Random isotopes in a harmonic fishbone chain: the zero-point energy

Atoms of mass 1 on the infinite fishbone chain (a backbone of A sites, each with two B sites hanging from it) have one displacement x each. An A site (1/3 of all) has 2 backbone bonds and 2 side bonds, and a B site has 1 side bond. A bond costs ½K(x_i − x_j)², with K = 4 (backbone) and 1 (side). Independently, with probability 1/2, each atom has its mass multiplied by 3.
Bound the quantum ground-state energy per atom, e, with ħ = 1.

Bounds and ranges, including those in percent, are rounded outwards (lower ends down, upper ends up). Gaps and other percentages come from the printed bounds.

Let ξ = 1 or 1/3 be the factor on an atom's inverse mass, so that ξ_k = ⟨ξᵏ⟩ = 2/3, 5/9, 14/27, 41/81, 122/243. With D the force-constant matrix in mass-weighted coordinates, e = ½ tr √D per atom. This is 0.80939 to 0.80945 if every ξ = 1, and 0.46730 to 0.46734 if every ξ = 1/3. It is jointly concave in the ξ's and, as a trace norm, jointly convex in their square roots. By Jensen's inequality, the uniform crystal with ξ = 2/3 gives e ≤ 0.6610, and that with ξ = 0.622 ≤ ⟨√ξ⟩² gives e ≥ 0.6383. The latter is also the energy of two pure domains, up to rounding.

At most μ₀ = 1 mode per atom can have ω > 0. The moments μ_k = tr Dᵏ per atom are sums over closed walks on the atoms. Staying has the weight 10/m on A and 1/m on B, and stepping along a bond −K/m. Using one atom j times brings a factor ξ_j:
μ₁ = 4ξ₁ = 8/3
μ₂ = 34ξ₂ + 12ξ₁² = 218/9
μ₃ = 334ξ₃ + 342ξ₁ξ₂ = 8096/27
μ₄ = 3334ξ₄ + 4536ξ₁ξ₃ + 2332ξ₂² + 428ξ₁²ξ₂ = 330562/81
μ₅ = 33334ξ₅ + 56670ξ₁ξ₄ + 62270ξ₂ξ₃ + 10700ξ₁²ξ₃ + 9710ξ₁ξ₂² = 524344/9

Now 2e sums ω over the modes, and μ_k sums ω²ᵏ. By Hölder's inequality, e ≤ ½√(μ₀μ₁) ≤ 0.8165 and e ≥ ½√(μ₁³/μ₂) ≥ 0.4424. Polynomials that are nonnegative for ω ≥ 0 and have no odd power beyond ω, summed over the modes, do better:
(ω − 1)²(ω − 3.5)²(ω² + 9ω + 23.75) = ω⁶ − 30ω⁴ + 375.9375ω² − 637.875ω + 290.9375 ≥ 0, so 1275.75e ≤ 290.9375μ₀ + 375.9375μ₁ − 30μ₂ + μ₃, or e ≤ 0.6794.
ω(ω − 2)²(ω − 4)²(11ω³ + 132ω² + 556ω + 864) = 11ω⁸ − 456ω⁶ + 6576ω⁴ − 47360ω² + 55296ω ≥ 0, so 110592e ≥ 47360μ₁ − 6576μ₂ + 456μ₃ − 11μ₄, or e ≥ 0.5321.

Such polynomials with n double roots need the moments up to μ_2n, and the best roots are Gauss nodes. The moments are exact, from an expansion in the fluctuations of ξ with the listed number of terms.
n | μ_2n/μ_(2n−1) | terms | e ≥ | e ≤ | gap/upper bound | seconds from n − 1 to n
2 | 13.6 | 110 | 0.541 | 0.679 | 20% | 0.002
3 | 14.7 | 374 | 0.585 | 0.658 | 11% | 0.002
4 | 15.3 | 1208 | 0.609 | 0.650 | 6.3% | 0.003
5 | 15.7 | 3608 | 0.6204 | 0.6463 | 4.0% | 0.006
6 | 16.0 | 10490 | 0.6271 | 0.6442 | 2.7% | 0.02
8 | 16.4 | 81432 | 0.6335 | 0.6423 | 1.4% | 0.2
10 | 16.6 | 598276 | 0.6369 | 0.6416 | 0.73% | 2
11 | 16.7 | 1600716 | 0.6377 | 0.6414 | 0.58% | 5
The moments haven't caught up with the lower bound from uniform crystals, and 0.6383 ≤ e ≤ 0.6414.

The random mixture lies at most 0.48% above two pure domains. At other probabilities, with n = 10 or the domains for the lower bound:
probability | μ₁ | μ₂ | e ≥ | e ≤ | excess over domains
0.1 | 56/15 | 9322/225 | 0.77518 (domains) | 0.77698 | at most 0.24%
0.25 | 10/3 | 313/9 | 0.72386 (domains) | 0.72650 | at most 0.37%
0.75 | 2 | 43/3 | 0.55282 (domains) | 0.55569 | at most 0.52%
0.9 | 1.6 | 8.72 | 0.50150 (domains) | 0.50371 | at most 0.44%